The ground-state spin of Ni₈ as a strip of 6 edge-sharing triangles

All 8 sites are Ni²⁺ (s = 1). H = Σ J Sᵢ·Sⱼ over 13 bonds (model values, cm⁻¹):
J = 10 on 1–3, 2–4, 3–5, 4–6, 5–7, 6–8
J = −8 on 1–2, 2–3, 3–4, 4–5, 5–6, 6–7, 7–8
Without diagonalizing, which total spin from 0 to 8 has the least energy E(S)? M is the total Sᶻ.

Bounds are rounded outwards (lower ones down, upper ones up) unless marked “about”. Differences and the percentage come from the printed bounds.

Lieb–Mattis fails on the loop 1–2–3–1, with its 1 antiferromagnetic bond. A best collinear state turns 3, 4, 7, 8 down and frustrates 2–3, 4–5, 6–7, for an energy −116 + 2×24 = −68 and |M| = 0.

S(A) sums the spins on the sites A, and a ⊗ b → c gives the sizes of two spins and of their sum. In a coupled state Sᵢ acts as gᵢS(A) (projection theorem), with g = 1 at first. Joining A to B adds the energy K times the product S(A)·S(B), where K = Σ J gᵢgⱼ over the bonds between them:
  Align S(1,5) to 2: g = 1/2.
  Align S(2,6) to 2: g = 1/2.
  Align S(3,7) to 2: g = 1/2.
  Align S(4,8) to 2: g = 1/2.
  S(1,5) with S(3,7), 2 ⊗ 2 → 0: product (0 − 6 − 6)/2 = −6, K = 3×10×(1/2)×(1/2) = 7.5, energy −45.
  S(2,6) with S(4,8), 2 ⊗ 2 → 0: product (0 − 6 − 6)/2 = −6, K = 3×10×(1/2)×(1/2) = 7.5, energy −45.
So min E ≤ −2×45 = −90, with S = 0. A matrix-product state certifies E(0) ≤ −97.3. Any sector with a lower bound above that is out.

Split H − 30M into solvable pieces, whose minima add up to a lower bound. M′ is a piece's own M:
  −8 S₁·S₂ − 10M′ is least at 1 ⊗ 1 → 2: 8×(−1) − 10×2 = −28; likewise S₇·S₈
  5 S₁·S₃ − 10M′ is least at 1 ⊗ 1 → 1: 5×(−1) − 10×1 = −15; likewise S₆·S₈
  −8 S₂·S₃ is least at 1 ⊗ 1 → 2: 8×(−1) = −8; likewise S₆·S₇
  5 S₂·S₄ − 10M′ is least at 1 ⊗ 1 → 1: 5×(−1) − 10×1 = −15; likewise S₅·S₇
  −8 S₃·S₄ is least at 1 ⊗ 1 → 2: 8×(−1) = −8; likewise S₅·S₆
  −8 S₄·S₅ is least at 1 ⊗ 1 → 2: 8×(−1) = −8
  5 S₃·S(1,5) − 10M′ is least at 1 ⊗ 2 → 1: 5×(−3) − 10×1 = −25; likewise S₆·S(4,8)
  5 S₄·S(2,6) − 10M′ is least at 1 ⊗ 2 → 1: 5×(−3) − 10×1 = −25; likewise S₅·S(3,7)
Bonds in several pieces get their full J: 2×5 = 10 on 1–3, 2–4, 3–5 (and bonds equivalent by symmetry). The pieces' fields total 3×10 = 30 on every site. The sum is −2×28 − 2×15 − 2×8 − 2×15 − 2×8 − 8 − 2×25 − 2×25 = −256, so at M = S, E(S) ≥ −256 + 30S. That reaches −97.3 at S ≈ 5.29, and excludes S ≥ 6.

A moment bound minimizes ⟨H⟩ requiring only ⟨O†O⟩ ≥ 0 for spin polynomials O of a given degree (at degree 3, scalars and vectors on connected sites), and that S² acts as S(S+1) in the moments used. Optimality adds two facts about a sector's lowest state: ⟨[H, Sᵢ·Sⱼ×Sₖ]⟩ = 0, and ⟨[O, [H, O]]⟩ ≥ 0 for O = Σ c Sᵢ·Sⱼ. Certified bounds on E(S) (costs are for S = 0), with a dash where one wasn't run:
S | multiplets | degree 1 (16 moments, <0.1 s) ≥ | degree 2 (230, 0.1 s) ≥ | + optimality (230, 0.2 s) ≥ | + degree 3 (1037, 1 s) ≥ | trial ≤
0 | 91 | −136.004 | −98.595 | −98.296 | −97.384 | −97.300
1 | 232 | −138.400 | −98.596 | −98.098 | −96.584 | −95.861
2 | 280 | −138.303 | −95.622 | – | – | −92.494
3 | 238 | −134.525 | −89.033 | – | – | –
4 | 154 | −126.125 | −78.210 | – | – | –
5 | 76 | −114.417 | −62.891 | – | – | –
The spins not listed are already excluded.

Degree 1 removes none; degree 2 removes S = 2 to 5; optimality removes none; degree 3 removes S = 1. E(0) is enclosed to 0.084 cm⁻¹ (0.086% of 97.3). So the ground state has S = 0, as the collinear state suggests. The lowest level of another spin lies between −96.584 + 97.3 = 0.716 and −95.861 + 97.384 = 1.523 cm⁻¹ higher. In H − hM, no higher spin crosses before h = 0.716 cm⁻¹, about 0.77 T at g = 2 (0.9337 cm⁻¹ per tesla).

Uncertified, symmetrized ⟨Sᵢ·Sⱼ⟩ at S = 0 in the last relaxation (trial state in brackets), for one bond of each symmetry class: 0.58 (0.58) on 1–2, −1.67 (−1.67) on 1–3, −0.47 (−0.47) on 2–3, −1.68 (−1.68) on 2–4, 0.42 (0.41) on 3–4, −1.16 (−1.16) on 3–5, −0.16 (−0.16) on 4–5.